TE gap above band 1 of a centred rectangular photonic crystal of round holes, with plane group c2mm

Light in the plane of an infinite crystal obeys −∇·(∇H/ε) = (2πν)² H, for the field perpendicular to the plane, where ν is 1 over the vacuum wavelength. The cell is spanned by perpendicular vectors of lengths 1 and 1.5, with the extra translation (1/2, 1/2). With centres in fractional coordinates, ε = 1 in a disc of radius 0.3 centred at (0, 0); and ε = 6 elsewhere. Bound max ν₁(k) and min ν₂(k) over the Brillouin zone.

Bounds, including that on |k|, are rounded outwards (lower ones down, upper ones up). So are the percentages that bound gap/midgap, which come from the printed bounds on ν.

Wave vectors are listed in the reciprocal basis, so exp(2πi G·r) is periodic for integers G = (h, j) with h + j even, and |G|² = h² + (4/9)j². The discs fill f = 2×π×0.3²/1.5 ≈ 0.3770 of the cell. So 1/ε has mean 0.4808 and Fourier coefficients (5/6) × f F S, where F = 2J₁(x)/x at x = 2π|G| × radius, and S is the mean of exp(−2πi G·r) over the centres. These are the first few, with each entry calculated from unrounded values:

G | G² | x | F | S | coefficient
(1, 1) | 13/9 | 2.27 | 0.482 | 1 | 0.1514
(0, 2) | 16/9 | 2.51 | 0.393 | 1 | 0.1234
(2, 0) | 4 | 3.77 | 0.013 | 1 | 0.0042
(1, 3) | 5 | 4.21 | −0.068 | 1 | −0.0214
(2, 2) | 52/9 | 4.53 | −0.106 | 1 | −0.0332
(0, 4) | 64/9 | 5.03 | −0.131 | 1 | −0.0413
(3, 1) | 85/9 | 5.79 | −0.108 | 1 | −0.0338

Write [g] for a function's matrix in the kept plane waves. Ritz's method, with [1/ε], gives upper bounds. By Cauchy–Schwarz, multiplication by a positive g is at least the operator that is [1/g]⁻¹ on those waves and 0 on the rest. Apply that to g = 1/ε − 1/c, with a constant c > 6. The omitted waves then decouple and see ε = c. So replacing [1/ε] by 1/c + [1/g]⁻¹ gives lower bounds, so long as each omitted wave has |k + G|² ≥ cν².

For example, at k = (1/2, 1/2) keep the two waves with |k + G|² = 13/36, the next having 1.25. The better standing wave puts 0.3770 − 0.1817 of its squared gradient in the discs, so its Ritz value is ν² ≈ (13/36)×(0.1953/1 + 0.8047/6), and ν₁ ≤ 0.345. For ν = 0.261, c ≈ 18.35, and the replacement's smaller eigenvalue is 1/c + 1/(0.1953×1.0576 + 0.8047×8.9150) ≈ 0.1900, at least ν²/|k|² ≈ 0.1886. So ν₁ ≥ 0.261 there.

Symmetry and time reversal leave 1/4 of the zone, a quadrilateral with corners Γ = (0, 0), (0, 1), (13/18, 0) and (5/18, 1). There |k| ≤ 0.723, so c = (least omitted |G| − 0.723)²/0.61², rounded down, serves up to ν = 0.61. The usual inverse rule, [ε]⁻¹, is the limit c → ∞, which has no such guarantee. Where a coarse search puts the edges:

waves | next G² | c | ν₁ at (13/18, 0) | ν₂ at (1/2, 1/2) | ν₂ by the inverse rule | time
19 | 85/9 | 14.8 | [0.319, 0.340] | [0.374, 0.433] | 0.3837 | 7 ms
63 | 256/9 | 57.1 | [0.3231, 0.3322] | [0.386, 0.408] | 0.3874 | 14 ms
201 | 85 | 194 | [0.3236, 0.3279] | [0.388, 0.401] | 0.3891 | 0.1 s
597 | 256 | 627 | [0.3237, 0.3262] | [0.3900, 0.3966] | 0.3900 | 0.99 s

With 597 waves, the symmetry points and corners have:

k | vacuum ν² | ν₁ | ν₂
Γ | 0, 13/9 (×4) | [0.000, 0.001] | [0.571, 0.578]
(1/2, 1/2) | 13/36 (×2) | [0.273, 0.276] | [0.390, 0.397]
(0, 1) | 4/9 (×2) | [0.308, 0.311] | [0.430, 0.438]
(13/18, 0) | 0.52 (×3) | [0.323, 0.327] | [0.423, 0.431]

The quadratic form is convex in k. So on a triangle, the top Ritz value in the centre's lowest state is greatest at a corner, and bounds ν₁ from above. Five triangles give ν₁ ≤ 0.4013:

corners | its ν there
Γ, (0, 1), (5/18, 1) | 0.2395, 0.3674, 0.4013
Γ, (13/36, 0), (1/2, 1/2) | 0.1471, 0.2029, 0.3492
Γ, (1/2, 1/2), (5/36, 1/2) | 0.1471, 0.3487, 0.2033
(5/36, 1/2), (1/2, 1/2), (5/18, 1) | 0.2483, 0.3187, 0.3799
(13/36, 0), (13/18, 0), (1/2, 1/2) | 0.2492, 0.3818, 0.3199

For ν₂, take the lower-bound form, replace it by its tangent in k at the centre, and add a large penalty, of rank one, on its own lowest state there. The least eigenvalue is then at most ν₂², and concave in k, so it's least at a corner. Five triangles give ν₂ ≥ 0.3323:

corners | its ν there
Γ, (0, 1), (5/18, 1) | 0.5307, 0.3733, 0.3485
Γ, (13/36, 0), (1/4, 1/4) | 0.5642, 0.4799, 0.4877
Γ, (1/2, 1/2), (5/18, 1) | 0.5407, 0.3328, 0.3323
(1/4, 1/4), (13/36, 0), (1/2, 1/2) | 0.4872, 0.4825, 0.3411
(13/36, 0), (13/18, 0), (1/2, 1/2) | 0.4701, 0.3709, 0.3586

Now bisect the worst cell repeatedly, each half keeping its parent's bound if that is better.

triangles | max ν₁ ≤ | min ν₂ ≥ | gap/midgap ≥ | time
2 + 2 | 0.4347 | 0.2254 | not proved | 0.7 s
5 + 5 | 0.4013 | 0.3323 | not proved | 2.3 s
20 + 20 | 0.3487 | 0.3724 | 6.5% | 9.9 s
80 + 80 | 0.3263 | 0.3895 | 17.6% | 41 s
80 + 240 | 0.3263 | 0.3900 | 17.7% | 100 s

So 0.3263 < ν < 0.3900 has no TE mode. Conversely ν₁ ≥ 0.3237 at (13/18, 0) and ν₂ ≤ 0.3966 at (1/2, 1/2), which encloses both edges and limits the ratio to 20.3%. Before rounding, the cutoff's uncertainty in those two levels makes up nearly all of the enclosures' combined width. Those two Ritz states hold 95% and 59% of their electric energy where ε = 6.

TM modes fill this gap: band 2 runs from below 0.317 at (1/2, 1/2) to above 0.515 at Γ.

With 299 waves and other sizes:

radius | max ν₁ | min ν₂
0.255 | [0.309, 0.312] | [0.343, 0.353]
0.285 | [0.318, 0.322] | [0.372, 0.382]
0.315 | [0.330, 0.335] | [0.405, 0.417]
0.345 | [0.347, 0.355] | [0.443, 0.456]

Raising ε anywhere lowers every frequency, so 0.335 < ν < 0.372 stays free of TE modes even if each radius errs independently by up to 0.015.